The transverse-field Ising model on a ring of 13 with third-neighbour bonds, at Γ = 4

With Pauli matrices on 13 sites, H = C − Γ Σ Xᵢ and C = Σ J ZᵢZⱼ over 26 bonds:
J = 1 on the path 1–2–…–13, 1–4, 1–11, 1–13, 2–5, 2–12, 3–6, 3–13, 4–7, 5–8, 6–9, 7–10, 8–11, 9–12, 10–13
Bound the lowest energy E₀.

Bounds are rounded outwards (lower ones down, upper ones up), and the values g(b) are rounded down before they are summed. Errors come from the printed bounds.

C is least, −18, in 26 configurations, such as {1,3,5,7,9,11} down, which frustrates 1–11, 2–12, 10–13, 12–13. So −18 − 13×4 = −70 ≤ E₀ ≤ −52, the energy with every X = 1. Give each site half of its bonds' energy, of size at most ½Σ|J|. Xᵢ anticommutes with that, so E₀ ≥ −13×√(4² + 2²) ≥ −58.138.

No off-diagonal element is positive, so E₀ ≥ min Hψ/ψ over configurations, for any ψ > 0 (Barta). Take ψ = r^(C/2) with r = 0.8914. If flipping site i raises C by 2bᵢ, then Hψ/ψ = Σ g(bᵢ) with g(b) = −b/2 − 4×0.8914ᵇ, which is at least −4.526 at b = 4, −4.179 at 2, −4 at 0, −4.035 at −2, −4.336 at −4. The worst configuration at each value of C:
C | configurations | down spins of the worst | Hψ/ψ
−18 | 26 | {1,3,5,7,9,11} | 7g(4) + 4g(2) + 2g(0) ≥ −56.398
−14 | 78 | {1,3,5,7,9} | 7g(4) + 2g(2) + 2g(0) + 2g(−2) ≥ −56.11
−10 | 338 | {1,3,5,7,10} | 4g(4) + 5g(2) + 2g(0) + g(−2) + g(−4) ≥ −55.37
−6 | 1066 | {1,3,5,7} | 5g(4) + 2g(2) + 2g(0) + 2g(−2) + 2g(−4) ≥ −55.73
−2 | 2626 | {1,3,5,8} | 2g(4) + 4g(2) + 3g(0) + 2g(−2) + 2g(−4) ≥ −54.51
2 | 2496 | {1,3,5} | 3g(4) + 2g(2) + 2g(0) + 2g(−2) + 4g(−4) ≥ −55.35
6 | 1118 | {1,3,6} | g(4) + 2g(2) + 3g(0) + 4g(−2) + 3g(−4) ≥ −54.032
10 | 364 | {1,3} | 2g(4) + 3g(0) + 2g(−2) + 6g(−4) ≥ −55.138
14 | 52 | {1,2} | 2g(2) + 6g(−2) + 5g(−4) ≥ −54.248
18 | 26 | {1} | g(4) + 4g(−2) + 8g(−4) ≥ −55.354
26 | 2 | {} | 13g(−4) ≥ −56.368
So Barta's bound is E₀ ≥ −56.398.

The eigenvector certifies −53.79034 ≤ E₀ ≤ −53.79033. It has mean X ≈ 0.96, and weight ≈ 0.034 on the 26 minima of C. Optimized Barta and Rayleigh bounds, with sizes counted after symmetry, and errors from that upper end relative to the 1.79033 that it gains below −52:
  log ψ ∝ C (1 parameter): −56.385 (145%) and −53.744 (2.6%)
  a weight per bond (2 parameters): −56.205 (135%) and −53.744 (2.6%)
  + ZᵢZⱼ at distance 2 (5 parameters): −54.129 (19%) and −53.7890 (0.074%)
  + all ZᵢZⱼ (6 parameters): −53.963 (9.6%) and −53.78999 (0.019%)
  + any function of each bᵢ (8 parameters): −53.861 (3.9%) and −53.79024 (<0.01%)
Minimizing ⟨H⟩ subject only to ⟨O†O⟩ ≥ 0 needs no enumeration. It gives −53.857 (3.7%; 19 moments) with O spanned by 1 and single Paulis, −53.857 (3.7%; 44 moments) with bond ZZ too and −53.7930 (0.15%; 300 moments, 0.7 s) with all bond strings.

The two simple lower bounds at other fields, each retuned, with wC shared out among the sites and the rest bounded by C's minimum:
Γ | w | anticommutation ≥ | r | Barta ≥ | E₀ ≤
0.25 | 0.1 | −20.37 | 0.52 | −18.90 | −18.64
1 | 0.5 | −27.39 | 0.715 | −23.88 | −22.26
3 | 1 | −46.88 | 0.8623 | −44.54 | −41.56
10 | 1 | −132.58 | 0.9525 | −131.94 | −130.66